Lehmann's bounds on two ¹Σg⁺ levels of Be₂H⁷⁺ (line, R = 1.5 bohr)

Two electrons move in the continuum around fixed nuclei: Be(1), H and Be(2) lie on a line in that order, with spacing R, where R = 1.5. In atomic units Ĥ = h₁ + h₂ + 1/r₁₂, with h = −∇²/2 − 4/r_Be(1) − 1/r_H − 4/r_Be(2). Energies omit the nuclear repulsion, 2·4/1.5 + 16/3 ≈ 10.667. The point group is D∞h, of whose rotations about the z axis only multiples of 45° are used to sort the states. In the sector ¹Σg⁺ (totally symmetric), the levels are E₀ ≤ E₁ ≤ …, with each multiplet counted once. Enclose the lowest few together.

Energy bounds are rounded outwards (lower ones and ρ down, upper ones up), and certified gaps are rounded up. The height above E₀ and its percentage come from the printed bounds.

The states of h below −2.58 are counted by the eigenvalues above 1 of its Birman–Schwinger kernel. Expanding that in 1518 Sturmians, with a bound on the rest, shows that eigenvalue number 16 is at most 0.974, so there are only 15: 4×σg + 3×σu + 2×πu + πg + δg. Gaussian orbitals |i⟩ approximate those, and 3×σg + πu + πg + 2×σu more allow for correlation. Bounds on their residuals prove h ≥ Σ eᵢ|i⟩⟨i| − 2.58(1 − P), where P projects on all 24. These are the main ones used below, with their radius about the centre of charge, their mean inverse distance from each kind of centre (which shows where they sit) and their e:

orbital | √⟨r²⟩ | ⟨1/r_Be(1)⟩ | ⟨1/r_H⟩ | e
1σg | 1.54 | 2.16 | 0.68 | −10.015
1σu | 1.55 | 2.17 | 0.67 | −10.012
2σg | 0.992 | 0.73 | 1.55 | −5.315
2σu | 1.4 | 0.85 | 0.90 | −3.930
3σg | 2.3 | 0.66 | 0.51 | −3.572
3σu | 2.4 | 0.68 | 0.46 | −3.512
4σg | 2.2 | 0.52 | 0.80 | −2.867

Without repulsion a configuration has its bare energy, the sum of its e. A state with an electron outside P is only known to lie above −10.015 − 2.58 = −12.595, a ceiling on every bound from these orbitals. Bazley's projection restores part of the repulsion: by Cauchy–Schwarz, 1/r₁₂ is at least the operator that is (Q r₁₂ Q)⁻¹ on a set Q of configurations and 0 elsewhere, so that replacement lowers every level.

Alone in Q, a configuration is lifted by 1/⟨r₁₂⟩, which is less than its true ⟨1/r₁₂⟩, while the others stay at their bare energies. The lowest few are:

sector | configuration | bare | ⟨r₁₂⟩ | bare + 1/⟨r₁₂⟩ | ⟨1/r₁₂⟩
¹Σg⁺ | (1σg)² | −10.015 − 10.015 = −20.030 | 1.778 | −19.47 | 1.41
¹Σg⁺ | (1σu)² | −10.012 − 10.012 = −20.024 | 1.779 | −19.46 | 1.42
¹Σg⁺ | 1σg 2σg | −10.015 − 5.315 = −15.330 | 1.713 | −14.75 | 0.738
¹Σg⁺ | 1σu 2σu | −10.012 − 3.930 = −13.942 | 1.848 | −13.40 | 0.850
¹Σg⁺ | 1σg 3σg | −10.015 − 3.572 = −13.587 | 2.484 | −13.18 | 0.640
¹Σg⁺ | 1σu 3σu | −10.012 − 3.512 = −13.524 | 2.525 | −13.13 | 0.661
¹Σg⁺ | 1σg 4σg | −10.015 − 2.867 = −12.882 | 2.494 | −12.48 | 0.525

That projection supplies a ρ ≤ Eₙ. Take the lowest n Ritz functions ψ of K correlated Gaussians, with upper bounds λ and residuals r = (Ĥ − λ)ψ. If their matrix of (Ĥ − x)(Ĥ − ρ) has k negative eigenvalues, then at least k levels lie between x and ρ, so Eₙ₋ₖ > x. That is Lehmann's bound. Even with half its kinetic energy, h is certified to stay above −23. So with T the electrons' kinetic energy and any s > 0, Ĥ + c ≥ (T + s)/2 for c = 46 + s/2. Dividing the product by Ĥ + c gives a weighted bound, in which (ρ + c)μ takes the place of ‖r‖² when x is near λ, for a certified μ ≥ 2⟨r|(T + s)⁻¹|r⟩. For comparison, "one by one" estimates the gap from applying that to single functions from the top down, each taking as its ρ the better of the result for the level above and Bazley's bound on it.

¹Σg⁺ has 7·8/2 (σg⊗σg) + 5·6/2 (σu⊗σu) + 3·4/2 (πu⊗πu) + 2·3/2 (πg⊗πg) + 1·2/2 (δg⊗δg) = 53 configurations. With Q made from the lowest orbitals:

orbitals | size of Q | E₀ ≥ | E₁ ≥ | E₂ ≥
1 | 1 | −20.024 | −19.468 | −15.330
2 | 2 | −19.695 | −18.204 | −15.330
3 | 4 | −19.694 | −18.192 | −14.734
5 | 5 | −19.694 | −18.191 | −14.733
8 | 8 | −19.693 | −18.169 | −14.697
15 | 21 | −19.692 | −18.133 | −14.692
20 | 31 | −19.691 | −18.073 | −14.687
24 | 53 | −19.691 | −17.931 | −14.672

Take n = 2, ρ = −14.672, s = 10 and c = 51. In brackets is each Ritz value's gap to its weighted lower bound, with both rounded outwards:

K | λ₀ | λ₁ | seconds
8 | −19.652 (0.921) | −17.542 (2.582) | 0.3
16 | −19.673 (0.089) | −17.667 (0.315) | 0.7
32 | −19.6780 (0.0092) | −17.679 (0.042) | 1.8
64 | −19.6785 (0.0012) | −17.6804 (0.0020) | 4.8
128 | −19.678624 (0.000041) | −17.68049 (0.00016) | 16
256 | −19.6786257 (0.0000072) | −17.680500 (0.000022) | 65

At K = 256, the certified gaps compare with the estimates from the matrix's diagonal alone:

level | ‖r‖²/(ρ − λ) | unweighted gap | μ(ρ + c)/(ρ − λ) | weighted gap | one by one
E₀ | 1.27/5.0066257 ≈ 0.25 | 0.26 | 9.72×10⁻⁷·36.328/5.0066257 ≈ 7.1×10⁻⁶ | 0.0000072 | 1.6×10⁻⁵
E₁ | 1.11/3.008500 ≈ 0.37 | 0.37 | 1.74×10⁻⁶·36.328/3.008500 ≈ 2.1×10⁻⁵ | 0.000022 | 2.1×10⁻⁵

level | leading configurations (uncertified) | best enclosure | height above E₀
E₀ | (1σg)² 50%, (1σu)² 49% | [−19.6786329, −19.6786257] | —
E₁ | (1σu)² 49%, (1σg)² 48% | [−17.680522, −17.680500] | [1.9981037, 1.9981329] (±0.00073%)